Frustrating spins 1 on a butterfly with four outer sites

All 8 sites have spin s = 1. H = Σ J Sᵢ·Sⱼ over 13 bonds:
J = 1 on 1–3, 1–4, 2–3, 2–4, 3–5, 3–7, 4–6, 4–8
J = −1 on 1–5, 1–6, 2–7, 2–8
J = x on 1–2
As x rises from 0, bound the first point x* at which the ground state's total spin changes.

Bounds are rounded outwards (lower ones down, upper ones up), and the intercepts and slopes of the states' lines are rounded up. Percentages come from the printed bounds.

Write H = A + xB. For x ≤ 0, Lieb–Mattis applies to the sublattices {1,2,5,6,7,8} and {3,4}, of spins 6×1 = 6 and 2×1 = 2, so S = 4. Let E be the lowest energy with S = 4, and F that of the other 8 sectors. Certified diagonalization (<0.1 s) gives, at x = 0:
S | multiplets | energy ≥ | slope ⟨B⟩ ≤
0 | 91 | −8.629 | −0.542
1 | 232 | −9.903 | −0.164
2 | 280 | −11.198 | 0.214
3 | 238 | −12.487 | 0.580
4 | 154 | −13.784 | 1.000
5 | 76 | −10.333 | 1.000
6 | 28 | −6.250 | 1.000
7 | 7 | −1.465 | 1.001
The one sector left out has energy ≥ 3.999.

Split B into solvable pieces:
  S₁·S₂ ≥ −1×(1 + 1) = −2
So B ≥ −2. By Weyl, F ≥ −12.487 − 2x while E's state at x = 0 gives E ≤ −13.783 + 1x, so x* ≥ 1.296/3 ≥ 0.432.

E and F are concave, so they lie above their chords and below their states' lines ⟨A⟩ + x⟨B⟩. The spin holds while one of E's lines is under F's chords, and has changed once one of F's lines is under E's chords. A coarse scan first finds the spin changed at x = 2, so start there.
x = 2: E ≥ −11.784 with line −13.783 + 1x, and F ≥ −12.501 (S = 3) with line −11.321 − 0.589x.
  −13.783 + 1x minus F's chord is −1.296 at 0 and 0.718 at 2, so x* ≥ 2×1.296/2.014 ≥ 1.28.
  −11.321 − 0.589x minus E's chord is 2.463 at 0 and −0.715 at 2, so x* ≤ 2×2.463/3.178 ≤ 1.56.
x = 1.4: E ≥ −12.384 with line −13.783 + 1x, and F ≥ −12.231 (S = 3) with line −11.831 − 0.284x.
  [0, 1.4] is safe: at worst, at 1.4, −12.383 < −12.231.
  −13.783 + 1x minus F's chord is −0.152 at 1.4 and 0.718 at 2, so x* ≥ 1.4 + 0.6×0.152/0.87 ≥ 1.504.
  −11.831 − 0.284x minus E's chord is 0.1554 at 1.4 and −0.615 at 2, so x* ≤ 1.4 + 0.6×0.1554/0.7704 ≤ 1.522.
x = 1.53: E ≥ −12.2537 with line −13.7835 + 1x, and F ≥ −12.2726 (S = 3) with line −11.7155 − 0.364x.
  −13.7835 + 1x minus F's chord is −0.1525 at 1.4 and 0.0191 at 1.53, so x* ≥ 1.4 + 0.13×0.1525/0.1716 ≥ 1.5155.
  −11.7155 − 0.364x minus E's chord is 0.1589 at 1.4 and −0.01872 at 1.53, so x* ≤ 1.4 + 0.13×0.1589/0.17762 ≤ 1.5163.

So 1.5155 ≤ x* ≤ 1.5163. The width is 0.053% of the lower end, and Weyl's bound reached 29% of that end. To first order in x, S = 3 would cross at (−12.487 + 13.784)/(1 − 0.58) ≈ 3.09. Classical spins start to cant near 1.50. Further diagonalization finds a ground state with S = 3 at x = 1.52 and 2; S = 2 at x = 3, 5 and 10.